Stretching zero-point energy of AlH₂

Consider the 2 bonds of AlH₂, leaving out all other motion: 1 and 2 are Al–H (1.598 Å, a = 1.4 Å⁻¹). With Δrᵢ a bond's extension and aᵢ its Morse parameter, let xᵢ = aᵢΔrᵢ ∈ ℝ, pᵢ = −i∂/∂xᵢ and yᵢ = 1 − exp(−xᵢ). Wilson's kinetic matrix and B3LYP/def2-TZVPP force constants, rounded and without couplings under 0.4%, give symmetric matrices g and f. In cm⁻¹, H = p·gp + y·fy, with

p·gp = 34(p₁² + p₂²) − 1.1p₁p₂,
y·fy = 24700(y₁² + y₂²) − 320y₁y₂.

Bound its lowest eigenvalue E. All claims are about this model, not about experiment.

Bounds, including any figure marked "at least" or "at most", are rounded outwards (lower ones down, upper ones up); within lower bounds, ε and d·η/2 are rounded up, and the bonds' energies down, while the full N is shrunk slightly. The percentages below come from the printed numbers.

Uncoupled, each bond would be a Morse oscillator with energy √(gᵢᵢfᵢᵢ) − gᵢᵢ/4, in all 2·907.9060 = 1815.8120. Since |2gᵢⱼpᵢpⱼ| ≤ ε(gᵢᵢpᵢ² + gⱼⱼpⱼ²) for ε = |gᵢⱼ|/√(gᵢᵢgⱼⱼ), and likewise for f, paying for the cross terms leaves the shares (0.983, 0.983) of the gᵢᵢ and (0.993, 0.993) of the fᵢᵢ. So E ≥ 2·897.04 = 1794.08, and with one quantum in bond 1 the next level is at least 3538.03.

Completing a square with any vector field F(x) gives p·gp ≥ div F − F·g⁻¹F. Take F = N(y − η) for a matrix N with diagonal d, so that div F = Σdᵢ(1 − yᵢ), and put η = f⁻¹d/2. What remains is a quadratic form, and

E ≥ tr N − d·η/2 whenever f − Nᵀg⁻¹N ⪰ 0.

For N = diag(906, 906) that matrix has the pivots 551, 1.61, and E ≥ 1812 − 16.73. The choice N = √(gf) makes the matrix vanish. Its trace is half the sum of the harmonic frequencies 1812.0, 1853.6, which before their rounding is at least 1832.79049. It has d = (916.40, 916.40) and η = (0.0187, 0.0187), whose unrounded values give d·η/2 ≤ 17.11044. A rounded version that passes the test exactly is N = [916.39, −10.38; −10.38, 916.39], which gives 1815.669.

From above, take the product of exp(−bᵢ(1 − mᵢ)xᵢ + bᵢyᵢ), with b = (26.95, 26.95) and means ⟨y⟩ = m = (0.0187, 0.0187). Its energy is 899.1652 (kinetic) + 899.3733 (variances) + 17.1628 (m·fm). Ritz's method multiplies it by polynomials in y. Each distance below is to the best opposite bound, 1815.680189 or 1815.680190, relative to the anharmonic correction 17.11044.

method | bound | distance | time
N diagonal | ≥ 1795.27 | 119% | 20 ms
N full (4 entries) | ≥ 1815.68005 | 0.00082% | 2 ms
degree 0 (1 function) | ≤ 1815.702 | 0.13% | 10 ms
degree 2 (6 functions) | ≤ 1815.68045 | 0.0015% | 10 ms
degree 4 (15 functions) | ≤ 1815.680190 | 5.8×10⁻⁶% | 10 ms
degree 6 (28 functions) | ≤ 1815.680190 | 5.8×10⁻⁶% | 10 ms

Temple's inequality, with the variance 6.859×10⁻⁶ at degree 6 and the next level's bound 3538.03, gives E ≥ 1815.680189. That beats the full N. So 1815.680189 ≤ E ≤ 1815.680190 for AlH₂, and the uncoupled value is too high by at least 0.13.

Relative to the diagonal, bonds 1 and 2 are coupled by −0.016 in g and −0.006 in f, and their y's have correlation −0.005 in the Ritz state. Ignoring it costs at most 21 from below (N diagonal) and at most 0.022 from above (a product).

For other masses, recalculate the full N, and the Ritz value at degree 6 with b and m adapted to the new g. A deuteron on bond 1 makes g₁₁ = 17.62 and 1563.0804 ≤ E ≤ 1563.0807.

Gaps and ratios use the printed bounds unless stated. Intermediate decimals and uncertified values are each rounded from full precision. The final lower bound is from Temple's inequality. The rounded N that is printed proves less.